The Neumann gap of a polyomino of 26 squares

· A B C D · ·
· · E · F G ·
· H I J K L M
N O P Q R S T
U · · V W X ·
· · · · Y Z ·

With ∂ψ/∂n = 0 on the boundary of these 26 unit squares, the continuum −∇² has λ₁ = 0. Bound λ₂. Does the Payne–Weinberger bound for convex regions survive?

Bounds are rounded outwards (lower ones down, upper ones up). Widths come from the printed bounds.

Let m be the mean of ψ on a square. Over adjacent pairs, Σ(m − m′)² ≤ ∫|∇ψ|², and the variance within the squares is at most ∫|∇ψ|²/π². Adding the variances between and within them gives 1/λ₂ ≤ 1/a + 1/π², where a is the gap of the squares' graph Laplacian.

Dropping BE, GL, OP, PQ, QR, RS, ST, VW, WX and YZ leaves a tree. Join every pair of squares by its path. By Cauchy–Schwarz, 26/a is at most the largest total length of the paths through one link.

link | smaller side | sizes | each side's summed distances to it | total length
JK | EHIJNOPQUV | 10, 16 | 22, 38 | 10×16 + 16×22 + 10×38 = 892
IJ | EHINOPU | 7, 19 | 12, 57 | 7×19 + 19×12 + 7×57 = 760
FK | ABCDFG | 6, 20 | 11, 53 | 6×20 + 20×11 + 6×53 = 658
KL | LMSTXZ | 6, 20 | 9, 55 | 6×20 + 20×9 + 6×55 = 630
HI | HNOU | 4, 22 | 6, 78 | 4×22 + 22×6 + 4×78 = 532
DF | ABCD | 4, 22 | 6, 74 | 4×22 + 22×6 + 4×74 = 516
HO | NOU | 3, 23 | 3, 100 | 3×23 + 23×3 + 3×100 = 438
CD | ABC | 3, 23 | 3, 96 | 3×23 + 23×3 + 3×96 = 426
LS | SXZ | 3, 23 | 3, 78 | 3×23 + 23×3 + 3×78 = 372
KR | RWY | 3, 23 | 3, 64 | 3×23 + 23×3 + 3×64 = 330
NO | NU | 2, 24 | 1, 123 | 2×24 + 24×1 + 2×123 = 318
BC | AB | 2, 24 | 1, 119 | 2×24 + 24×1 + 2×119 = 310
SX | XZ | 2, 24 | 1, 101 | 2×24 + 24×1 + 2×101 = 274
RW | WY | 2, 24 | 1, 87 | 2×24 + 24×1 + 2×87 = 246
LM | MT | 2, 24 | 1, 81 | 2×24 + 24×1 + 2×81 = 234
JQ | QV | 2, 24 | 1, 73 | 2×24 + 24×1 + 2×73 = 218
NU | U | 1, 25 | 0, 147 | 25 + 147 = 172
AB | A | 1, 25 | 0, 143 | 25 + 143 = 168
XZ | Z | 1, 25 | 0, 125 | 25 + 125 = 150
WY | Y | 1, 25 | 0, 111 | 25 + 111 = 136
MT | T | 1, 25 | 0, 105 | 25 + 105 = 130
QV | V | 1, 25 | 0, 97 | 25 + 97 = 122
EI | E | 1, 25 | 0, 87 | 25 + 87 = 112
IP | P | 1, 25 | 0, 87 | 25 + 87 = 112
FG | G | 1, 25 | 0, 83 | 25 + 83 = 108

So a ≥ 13/446 and λ₂ ≥ 0.0290. The full Laplacian has the diagonal (1, 3, 2, 2, 2, 3, 2, 2, 4, 3, 4, 4, 2, 2, 3, 3, 4, 4, 4, 2, 1, 2, 4, 3, 2, 2). With 0.163 taken off it, the pivots are 0.837, 1.64, 1.23, 1.02, 0.686, 1.52, 1.18, 1.84, 1.32, 2.08, 1.25, −0.376, 4.50, 1.84, 2.70, 5.83, 4.22, 3.80, 3.32, 0.790, 0.092, 1.57, 2.78, 1.60, 1.36, 0.019. Only L's is negative, so a > 0.163 and λ₂ ≥ 0.160. From above, try a bilinear ψ with these corner values:

  ·   8   7   4   1  −1   ·   ·
  ·   8   7   5  −1  −4  −6   ·
  ·  13   9   5  −3  −6  −8 −11
 21  16  11   3  −3  −7 −10 −11
 22  20  11   0  −5  −9 −11 −11
 24  24   ·  −5  −8 −11 −11   ·
  ·   ·   ·   · −11 −11 −12   ·

Summed from A to Z, ∫|∇ψ|² = (6 + 40 + 132 + 76 + 64 + 78 + 48 + 160 + 232 + 304 + 76 + 52 + 34 + 120 + 334 + 564 + 220 + 120 + 52 + 4 + 64 + 196 + 112 + 16 + 36 + 4)/6 = 524, ∫ψ² = (2028 + 1210 + 246 + 94 + 1552 + 480 + 1320 + 5482 + 1876 + 160 + 850 + 2188 + 3616 + 14100 + 7732 + 1686 + 166 + 1356 + 3106 + 4162 + 18256 + 826 + 2506 + 3976 + 3798 + 4558)/36 = 14555/6 and ∫ψ = −1/2. Without its mean, ψ gives λ₂ ≤ 0.217. On triangles of diameter h, Crouzeix–Raviart elements with Liu's correction, and conforming linear ones, give these lower and upper bounds:

h | edges | lower | upper | width/upper | time
1 | 173 | 0.176 | 0.216 | 19% | 10 ms
1/2 | 658 | 0.186 | 0.202 | 7.9% | 30 ms
1/4 | 2564 | 0.1906 | 0.1965 | 3.0% | 60 ms
1/8 | 10120 | 0.1923 | 0.1947 | 1.2% | 0.5 s (also bounding λ₃ to λ₆)

The farthest corners are 5 apart across and 6 in height. For a convex region, Payne and Weinberger would give λ₂ ≥ π²/61 ≥ 0.161. Here it happens to hold, since λ₂ ≥ 0.1923.